Levels of a spiked oscillator, bounded by its classical partition function

In the continuum in three dimensions, H = −∇² + V(r) (ħ = 1, mass ½), with V(r) = r² + 1/√r. Bound the lowest level E for ℓ = 0, 1, 2, 3, 5, 8 and 10, from integrals of the Boltzmann factor e^(−tV). Errors, in brackets, are relative to the kinetic energy.

Bounds are rounded outwards (lower ones down, upper ones up). Errors come from the printed numbers, unless stated otherwise.

Dividing out r^ℓ makes each of these levels a ground state in D = 3 + 2ℓ dimensions. There the classical partition function is Z = cJ/t^(D/2), with J = ∫r^(D−1) e^(−tV) dr and c = 2^(1−D)/Γ(D/2). Golden–Thompson gives e^(−tE) ≤ Z for every t (Symanzik's bound). One can instead bound the kinetic energy by the density's entropy (log-Sobolev), and then use Gibbs' variational principle. That raises the bound to E ≥ (D ln(e/2) − ln Z)/t, which is exact for an oscillator. For comparison, Hardy's inequality gives E ≥ min[V + 0.25(D − 2)²/r²]. From above, ψ = e^(−tV/2) has the energy ⟨V⟩ + 0.25t²⟨V′²⟩, where V′ = 2r − 0.5/r^(3/2). Integrals are enclosed in interval arithmetic, and errors are measured from the middle of a validated node count's interval.

For ℓ = 0, D = 3, c = 1/(2√π) and 4.0092 < E < 4.0093, with a kinetic energy near 1.38.
- Hardy's inequality gives the minimum of V + 0.25/r², at r ≈ 0.81, so E ≥ 2.14 (135%).
- Symanzik, at t = 1.5: J ≈ 0.04810 and ln Z ≈ −4.908, so E ≥ 3.27 (54%).
- Log-Sobolev, at t = 1.1: J ≈ 0.12661, so tE is at least about 0.9206 + 3.4751, and E ≥ 3.996 (0.96%). Numerically, Gibbs' step causes 82% of the unrounded error.
- The trial state, at t = 0.98: ⟨V⟩ ≈ 2.7260 and ⟨V′²⟩ ≈ 5.72856, so E ≤ 4.102 (6.7%).

The log-Sobolev bound in the other sectors:
ℓ | c | t | J | ln Z | lower
1 | 1/(12√π) | 1.04 | 0.249460 | −4.54378 | 5.8442 (0.12%)
2 | 1/(120√π) | 1.03 | 0.680675 | −5.84798 | 7.7630 (0.034%)
3 | 1/(1680√π) | 1.02 | 2.574541 | −7.142355 | 9.70983 (0.012%)
5 | 1/(665280√π) | 1.012 | 69.57296 | −9.815488 | 13.64088 (0.0032%)
8 | 1/(17643225600√π) | 1.008 | 30841.076 | −13.9050776 | 19.578651 (0.00081%)
10 | 1/(28158588057600√π) | 1.006 | 3192102.5 | −16.6338419 | 23.550155 (0.00040%)

The other two lower bounds, the trial state's upper bound, and the true level with its uncertified kinetic energy:
ℓ | Hardy | Symanzik | trial state | E between | ⟨T⟩
1 | 3.89 (82%) | 4.58 (53%) | 5.863 (0.66%) | 5.84708 and 5.84709 | 2.40
2 | 5.79 (58%) | 5.97 (53%) | 7.7692 (0.15%) | 7.76416 and 7.76417 | 3.41
3 | 7.72 (45%) | 7.38 (53%) | 9.7127 (0.053%) | 9.710374 and 9.710375 | 4.41
5 | 11.65 (31%) | 10.25 (53%) | 13.64186 (0.012%) | 13.641085 and 13.641086 | 6.42
8 | 17.58 (21%) | 14.60 (53%) | 19.57899 (0.0028%) | 19.5787270 and 19.5787271 | 9.43
10 | 21.5 (18%) | 17.5 (53%) | 23.55036 (0.0014%) | 23.5502007 and 23.5502008 | 11.4

Hardy beats Symanzik for ℓ = 3, 5, 8 and 10, but never beats log-Sobolev here.